Bazley's bounds for two electrons on a sphere around a magnetic monopole

Two electrons on a sphere that is pierced evenly by two flux quanta have H = ½(π₁² + π₂²) + V, with V = 0.8/r along the chord r, for unit radius. For a radius of 0.8 bohr the energy is E/0.64 hartree. The π are kinetic momenta, every Landau level is kept, and there is no Zeeman term. E is the second level with total angular momentum 0, whose states are spatially symmetric.

Bounds are rounded outwards (lower ones down, upper ones up). Gaps and other percentages come from the printed numbers.

Write the state as f(r) times the free state in the lowest Landau level. On f, H = 1 + K + V, and means ⟨…⟩ have the weight r⁵ on [0, 2]. Here Krᵏ = ¼k(k + 6) rᵏ − k(k + 4) rᵏ⁻², so Kr² = −12 + 4r² and Kr⁴ = −32r² + 10r⁴. ⟨Krᵏ⟩ = 0 and ⟨r⟩ = 12/7 give ⟨r⁻¹⟩ = 3/5, ⟨r²⟩ = 3, ⟨r³⟩ = 16/3, ⟨r⁴⟩ = 48/5, ⟨r⁵⟩ = 192/11, ⟨r⁶⟩ = 32, ⟨r⁷⟩ = 768/13, ⟨r⁸⟩ = 768/7 and ⟨r⁹⟩ = 1024/5.

K has eigenfunctions f₀ = 1, f₁ = 1 − (1/3)r² and f₂ = 1 − (5/6)r² + (5/32)r⁴, at 0, 4 and 10, and ⟨f₁²⟩ = ⟨1 − (2/3)r² + (1/9)r⁴⟩ = 1 − 2 + 16/15 = 1/15 and ⟨f₂²⟩ = ⟨1 − (5/3)r² + (145/144)r⁴ − (25/96)r⁶ + (25/1024)r⁸⟩ = 1 − 5 + 29/3 − 25/3 + 75/28 = 1/84. If P projects on the first n, Schwarz's inequality gives Bazley's V ≥ P(PV⁻¹P)⁻¹P. K plus this smaller operator is an n × n matrix with all other levels untouched, so its levels are lower bounds. V⁻¹ = r/0.8 needs
⟨f₀|r|f₀⟩ = ⟨r⟩ = 12/7
⟨f₀|r|f₁⟩ = ⟨r − (1/3)r³⟩ = 12/7 − 16/9 = −4/63
⟨f₁|r|f₁⟩ = ⟨r − (2/3)r³ + (1/9)r⁵⟩ = 12/7 − 32/9 + 64/33 = 68/693
⟨f₀|r|f₂⟩ = ⟨r − (5/6)r³ + (5/32)r⁵⟩ = 12/7 − 40/9 + 30/11 = −2/693
⟨f₁|r|f₂⟩ = ⟨r − (7/6)r³ + (125/288)r⁵ − (5/96)r⁷⟩ = 12/7 − 56/9 + 250/33 − 40/13 = −82/9009
⟨f₂|r|f₂⟩ = ⟨r − (5/3)r³ + (145/144)r⁵ − (25/96)r⁷ + (25/1024)r⁹⟩ = 12/7 − 80/9 + 580/33 − 200/13 + 5 = 149/9009.
Normalized, V⁻¹ ≈ [[2.143, −0.3074, −0.03306], [−0.3074, 1.840, −0.4039], [−0.03306, −0.4039, 1.737]], which is inverted before rounding.
For n = 2, inverting and adding K gives [[0.4781, 0.0799], [0.0799, 4.5569]], with second eigenvalue 2.5175 + √(2.0394² + 0.0799²) ≈ 4.558 < 10, so E − 1 ≥ 4.558.
For n = 3, inverting and adding K gives [[0.480, 0.087, 0.029], [0.087, 4.588, 0.138], [0.029, 0.138, 10.609]], with second eigenvalue 4.587 < 18, so E − 1 ≥ 4.586.

From above, ⟨1/r − (1/3)r⟩ = 3/5 − 4/7 = 1/35 and ⟨1/r − (2/3)r + (1/9)r³⟩ = 3/5 − 8/7 + 16/27 = 47/945 give the Ritz matrix [[0.480, 0.089], [0.089, 4.597]], with second eigenvalue 2.5385 + √(2.0585² + 0.089²) ≈ 4.599. Here are the bounds on E − 1, with gaps relative to V's shift of this level, about 0.594.
n | lower | upper | gap
2 | 4.558 | 4.599 | 6.9%
3 | 4.5869 | 4.5944 | 1.3%
4 | 4.5917 | 4.5940 | 0.39%
8 | 4.59378 | 4.59390 | 0.020%
16 | 4.5938900 | 4.5938947 | 0.00079%
32 | 4.59389440 | 4.59389458 | 3.0×10⁻⁵%
The last step divides the gap by 0.00079/(3.0×10⁻⁵) ≈ 26 ≈ 2^4.7, and 96% of the rest is the lower bound's, measured from the middle of the final enclosure. Even functions miss the cusp f′(0)/f(0) = 4/25. Inner projections and Rayleigh–Ritz on 6 powers of r, odd ones included (20 ms), give 4.59389457224 ≤ E − 1 ≤ 4.59389457320. Altogether 5.59389457224 ≤ E ≤ 5.59389457320.